A one-dimensional cluster A₂B₂C with contact forces

The real line holds two bosons A of mass 1, two bosons B of mass 4 and one particle C of mass 1. H = Σpᵢ²/2mᵢ + Σgᵢⱼδ(xᵢ − xⱼ) over ten pairs (ħ = 1), where g(AA) = −1, g(AB) = −1, g(AC) = 0, g(BB) = 0 and g(BC) = −2. Is A₂B₂C stable, and where is the bottom E of its spectrum?

Decimal bounds, including those on the margin of stability, are rounded outwards (lower ones down, upper ones up). Percentages come from the printed bounds.

A pair of reduced mass μ has the cusp exp(−κ|x|), with κ = −μg: κ(AA) = 1 × 1/2 = 1/2, κ(AB) = 1 × 4/5 = 4/5, κ(AC) = 0 × 1/2 = 0, κ(BB) = 0 × 2 = 0 and κ(BC) = 2 × 4/5 = 8/5. So A₂ is bound at −½ × 1/2 × 1 = −1/4, AB is bound at −½ × 4/5 × 1 = −2/5 and BC is bound at −½ × 8/5 × 2 = −8/5.

Hall–Post: the internal kinetic energy is the sum of the pairs' relative ones with weights (mᵢ + mⱼ)/11, and each weight divides that pair's energy. That gives E ≥ −(1/4)/(2/11) − 4 × (2/5)/(5/11) − 2 × (8/5)/(5/11) = −2387/200 = −11.9350.

Barta: E is at least the least Hψ/ψ of any positive ψ. The product ψ of the ten cusps cancels every δ, and decays in each gap at the rate a = Σκ of the pairs spanning it. With vᵢ = −∂ᵢ ln ψ/mᵢ, the 16 orderings up to reflection have
ordering | a | v | Hψ/ψ = −Σ½mv² | probability, rounded to sum to 1
AABBC | 21/10, 16/5, 16/5, 16/5 | −21/10, −11/10, 0, 0, 16/5 | −793/100 | 0.1040
AABCB | 21/10, 16/5, 16/5, 16/5 | −21/10, −11/10, 0, 0, 4/5 | −409/100 | 0.1040
AACBB | 21/10, 16/5, 32/5, 16/5 | −21/10, −11/10, −16/5, 4/5, 4/5 | −1049/100 | 0.0520
ABABC | 21/10, 37/10, 16/5, 16/5 | −21/10, −2/5, 1/2, 0, 16/5 | −777/100 | 0.0900
ABACB | 21/10, 37/10, 16/5, 16/5 | −21/10, −2/5, 1/2, 0, 4/5 | −393/100 | 0.0900
ABBAC | 21/10, 37/10, 53/10, 16/5 | −21/10, −2/5, −2/5, 21/10, 16/5 | −1017/100 | 0.0543
ABBCA | 21/10, 37/10, 53/10, 21/10 | −21/10, −2/5, −2/5, 16/5, 21/10 | −1017/100 | 0.0828
ABCAB | 21/10, 37/10, 37/10, 16/5 | −21/10, −2/5, 0, 1/2, 4/5 | −393/100 | 0.0778
ABCBA | 21/10, 37/10, 37/10, 21/10 | −21/10, −2/5, 0, 2/5, 21/10 | −101/20 | 0.0593
ACABB | 21/10, 53/10, 32/5, 16/5 | −21/10, −16/5, −11/10, 4/5, 4/5 | −1049/100 | 0.0314
ACBAB | 21/10, 53/10, 37/10, 16/5 | −21/10, −16/5, 2/5, 1/2, 4/5 | −181/20 | 0.0543
BAABC | 16/5, 37/10, 16/5, 16/5 | −4/5, −1/2, 1/2, 0, 16/5 | −133/20 | 0.0591
BAACB | 16/5, 37/10, 16/5, 16/5 | −4/5, −1/2, 1/2, 0, 4/5 | −281/100 | 0.0591
BABAC | 16/5, 37/10, 53/10, 16/5 | −4/5, −1/2, −2/5, 21/10, 16/5 | −181/20 | 0.0357
BACAB | 16/5, 37/10, 37/10, 16/5 | −4/5, −1/2, 0, 1/2, 4/5 | −281/100 | 0.0256
BBAAC | 16/5, 32/5, 53/10, 16/5 | −4/5, −4/5, 11/10, 21/10, 16/5 | −1049/100 | 0.0206
The least value, in AACBB, ACABB and BBAAC, proves E ≥ −1049/100 = −10.4900. The probabilities go as 1/Πa, halved for ABCBA and BACAB with no separate mirror image, and averaging with their unrounded values gives E ≤ −6.8396.

The v need not be a gradient. Squaring ∂ᵢ + mᵢvᵢ proves E ≥ −max Σ½mv² whenever the separation speeds of two neighbours, before and after their exchange, add up to at least −2g: 2 for AA, 2 for AB, 0 for AC, 0 for BB and 4 for BC. The optimum rounds to this, with v reversed and negated in mirror images.
ordering | v | Σ½mv²
AABBC | −2.09, −1.09, 0.02, 0.02, 3.05 | 7.43095
AABCB | −2.35, −1.35, −0.44, 0.32, 1.29 | 7.4391
AACBB | −1.94, −0.94, −2.56, 0.68, 0.68 | 7.45
ABABC | −2.06, −0.6, 0.29, 0.3, 2.95 | 7.4151
ABACB | −2.19, −0.85, 0.24, −0.01, 1.34 | 7.4631
ABBAC | −1.89, −0.32, −0.32, 1.67, 2.77 | 7.42655
ABBCA | −1.75, −0.34, −0.34, 2.81, 1.71 | 7.40375
ABCAB | −2.16, −0.93, 0.3, 0.55, 1.26 | 7.43405
ABCBA | −2.14, −0.85, 0, 0.85, 2.14 | 7.4696
ACABB | −1.83, −2.61, −0.99, 0.68, 0.68 | 7.42015
ACBAB | −1.87, −2.71, 0.06, 0.39, 0.98 | 7.42455
BAABC | −1.13, −0.59, 0.41, 0.46, 2.89 | 7.41115
BAACB | −1.28, −0.62, 0.38, −0.19, 1.38 | 7.36805
BABAC | −0.96, −0.53, −0.07, 1.88, 2.72 | 7.45985
BACAB | −1.34, −0.57, 0, 0.57, 1.34 | 7.5073
BBAAC | −0.67, −0.67, 0.87, 1.87, 2.65 | 7.43375
In ABBCA, for instance, AB has 1.41 + 0.59 = 2 with BABCA, BB has 2 × 0 = 0, BC has 3.15 + 0.85 = 4 with ABCBA and CA has −1.1 + 1.1 = 0 with ABBAC. Hence E ≥ −7.5073.

For an upper bound, let the rate in a gap depend freely on the two groups that it separates: a = 2 for A–AB₂C, 4 for B–A₂BC, 3 for C–A₂B₂, 3.2 for A₂–B₂C, 4.4 for AB–ABC, 4.9 for AC–AB₂, 6 for B₂–A₂C and 4.1 for BC–A₂B.
ordering | probability, rounded to sum to 1 | v | Σ½mv² | contacts Σga
AABBC | 0.1226 | −2, −1.2, −0.225, 0.275, 3 | 7.473 | −2 − 3.2 − 6 = −11.2
AABCB | 0.0920 | −2, −1.2, −0.225, 0.1, 1 | 4.826 | −2 − 3.2 − 8.2 − 8 = −21.4
AACBB | 0.0629 | −2, −1.2, −2.8, 0.5, 1 | 9.140 | −2 − 12 = −14
ABABC | 0.0892 | −2, −0.6, 0.3, 0.275, 3 | 7.416 | −2 − 4.4 − 4.1 − 6 = −16.5
ABACB | 0.0669 | −2, −0.6, 0.3, 0.1, 1 | 4.770 | −2 − 4.4 − 8 = −14.4
ABBAC | 0.0746 | −2, −0.6, −0.125, 1.9, 3 | 9.056 | −2 − 4.9 = −6.9
ABBCA | 0.1119 | −2, −0.6, −0.125, 2.9, 2 | 8.956 | −2 − 9.8 = −11.8
ABCAB | 0.0623 | −2, −0.6, 0, 0.4, 1 | 4.800 | −2 − 8.8 − 4 = −14.8
ABCBA | 0.0623 | −2, −0.6, 0, 0.6, 2 | 5.440 | −2 − 8.8 − 8.8 − 2 = −21.6
ACABB | 0.0410 | −2, −2.9, −1.1, 0.5, 1 | 9.310 | −6
ACBAB | 0.0560 | −2, −2.9, 0.125, 0.4, 1 | 8.316 | −9.8 − 4.4 − 4 = −18.2
BAABC | 0.0446 | −1, −0.4, 0.3, 0.275, 3 | 6.776 | −4 − 4.4 − 4.1 − 6 = −18.5
BAACB | 0.0334 | −1, −0.4, 0.3, 0.1, 1 | 4.130 | −4 − 4.4 − 8 = −16.4
BABAC | 0.0373 | −1, −0.4, −0.125, 1.9, 3 | 8.416 | −4 − 4.4 − 4.9 = −13.3
BACAB | 0.0156 | −1, −0.4, 0, 0.4, 1 | 4.160 | −4 − 4 = −8
BBAAC | 0.0274 | −1, −0.5, 1.1, 1.9, 3 | 9.410 | −6 − 4.9 = −10.9
The unrounded entries give E ≤ −7.1620, and sums of 3, 8 and 24 such functions, with identical particles told apart and then symmetrized, give −7.2047, −7.2418 and −7.2538 (3.9 s).

Against E ≤ −7.2538, relative gaps are 65% for Hall–Post, 45% for Barta and 2.4% for the unrounded v, whose bound is −7.4304 (50 ms). Uncertified, the optimum's multipliers (and the trial state) give probability 0.127 (0.120) to AABBC, 0.137 (0.118) to ABBCA and 0.090 (0.090) to ABABC, the trial state's three likeliest orderings, while ⟨δ⟩ is 1.07 (1.07) for AA, 1.37 (1.37) for AB, 1.03 (1.03) for AC, 1.52 (1.74) for BB and 2.08 (1.99) for BC.

The same bound on the fragments gives thresholds of at least −5.2382 for A + AB₂C, at least −4.2501 for A₂ + B₂C, at least −3.0319 for B + A₂BC, at least −3.0035 for BC + A₂B, at least −2.9768 for C + A₂B₂, at least −2.4132 for AB + ABC, at least −1.0001 for AC + AB₂ and at least −0.2501 for B₂ + A₂C. So A₂B₂C is stable, by at least 2.0156, or about 28% of |E|.